Glauber dynamics of the three-state Potts model on the rectangular lattice

Every site of the rectangular lattice (each site has 2 horizontal bonds and 2 vertical bonds) has a colour a, b or c. A configuration's weight has a factor 3/2 per horizontal bond with equal colours and 2/5 per vertical bond with equal colours. At rate 1 each site is redrawn given the rest. Bound the generator's least nonzero decay rate Δ, for all large periodic systems whose sides are multiples of 6 cells.

All bounds and ranges are rounded outwards (lower limits down, upper ones up). The percentage width comes from the printed bounds.

Dobrushin's bound. A one-site difference between two coupled copies heals at rate 1. It spreads to a neighbour no faster than its influence, the total variation by which it changes that neighbour's law. So Δ ≥ 1 − Σ influence. Throughout, outside neighbours are treated as independent, even if shared or adjacent, which only adds cases. A site's law, as one neighbour (the partner) changes, with one row for each value of its odds, up to symmetry:
other neighbours | odds a:b:c without the partner | odds if the partner is a, b, c | influence (decimals rounded up)
horizontal bond:
horizontal a, vertical bc | 15:4:4 | 45:8:8, 15:6:4, 15:4:6 | 42/305
horizontal a, vertical bb | 75:8:50 | 225:16:100, 75:12:50, 75:8:75 | 0.1852
horizontal a, vertical ab | 3:2:5 | 9:4:10, 3:3:5, 6:4:15 | 19/115
horizontal a, vertical aa | 6:25:25 | 9:25:25, 12:75:50, 12:50:75 | 25/137
vertical bond:
horizontal ab, vertical c | 15:15:4 | 6:15:4, 15:6:4, 75:75:8 | 9/25
horizontal ab, vertical a | 6:15:10 | 12:75:50, 3:3:5, 6:15:4 | 18/55
horizontal aa, vertical b | 45:8:20 | 9:4:10, 225:16:100, 45:8:8 | 486/1403
horizontal aa, vertical a | 9:10:10 | 9:25:25, 9:4:10, 9:10:4 | 6/23
With the largest influences rounded up, 1 − (2·0.1852 + 2·0.36) is about −0.090, so it fails.

Pairs. Minus the generator is a sum H of projectors hₓ = 1 − (conditional average over site x), which commute unless adjacent, so H² ≥ H + Σ{h,h′} over bonds. Also {h,h′} ≥ −c(h + h′), with c the two sites' maximal correlation given the rest. The largest distinct values:
bond | their odds without each other | joint weights | c²
horizontal | 6:25:25, 6:25:25 | [[108,300,300], [300,1875,1250], [300,1250,1875]] | 0.033300
horizontal | 6:25:25, 8:75:50 | [[144,900,600], [400,5625,2500], [400,3750,3750]] | 0.033447
horizontal | 75:8:50, 75:8:50 | [[16875,1200,7500], [1200,192,800], [7500,800,7500]] | 0.033597
horizontal | 75:8:50, 50:8:75 | [[5625,600,5625], [400,96,600], [2500,400,5625]] | 0.033591
vertical | 45:8:20, 45:8:20 | [[2025,900,2250], [900,64,400], [2250,400,400]] | 0.111
vertical | 45:8:20, 15:4:15 | [[1350,900,3375], [600,64,600], [1500,400,600]] | 0.118
vertical | 6:15:10, 4:15:15 | [[48,450,450], [300,450,1125], [200,750,300]] | 0.112
vertical | 15:15:4, 15:15:4 | [[450,1125,300], [1125,450,300], [300,300,32]] | 81/625
So c ≤ 0.1833 on horizontal bonds and 0.36 on vertical bonds. Then 1 − (2·0.1833 + 2·0.36) is about −0.087, so it fails.

Clusters. A semidefinite program shares the products in H² among the connected sets of k sites, so that each set's Σb{h,h′} + Σah is ≥ 0 for every boundary. Then Δ ≥ 1 − Σa, summed over the sets that contain a site.
k | shapes | boundary cases | Δ ≥ (each a constant) | Δ ≥ (each a depends on the neighbours) | unknowns in the latter | seconds
2 | 2 | 342 | fails (≈ −0.087) | 0.0520 | 108 | 0.4

Upper bound. Δ ≤ ⟨H²⟩/⟨H⟩ for any test function. Take Σεₓuₓ, with u = 1, 0, 0 on a, b, c and ε changing sign across vertical bonds only. With dₓ = hₓuₓ, the ratio is 1 + 2Σ_bonds Re(ε*ε′)⟨dd′⟩/Σ_sites |ε|²⟨d²⟩. Each average lies between its extremes over all boundary conditions of a surrounding patch:
patch | ⟨d²⟩ | ⟨dd′⟩ horizontal | ⟨dd′⟩ vertical | Δ ≤
8 sites (0.05 s) | 0.136 to 0.221 | −0.0322 to −0.0121 | 0.026 to 0.0543 | 0.656
10 sites (0.1 s) | 0.146 to 0.22 | −0.0318 to −0.0139 | 0.0292 to 0.0529 | 0.609
12 sites (0.7 s) | 0.15 to 0.215 | −0.0314 to −0.0159 | 0.0328 to 0.0519 | 0.547
Per cell, the last is 1 + (−2·0.0159 − 2·0.0328)/(0.215). So 0.0520 ≤ Δ ≤ 0.547, a width of 90% of the upper bound.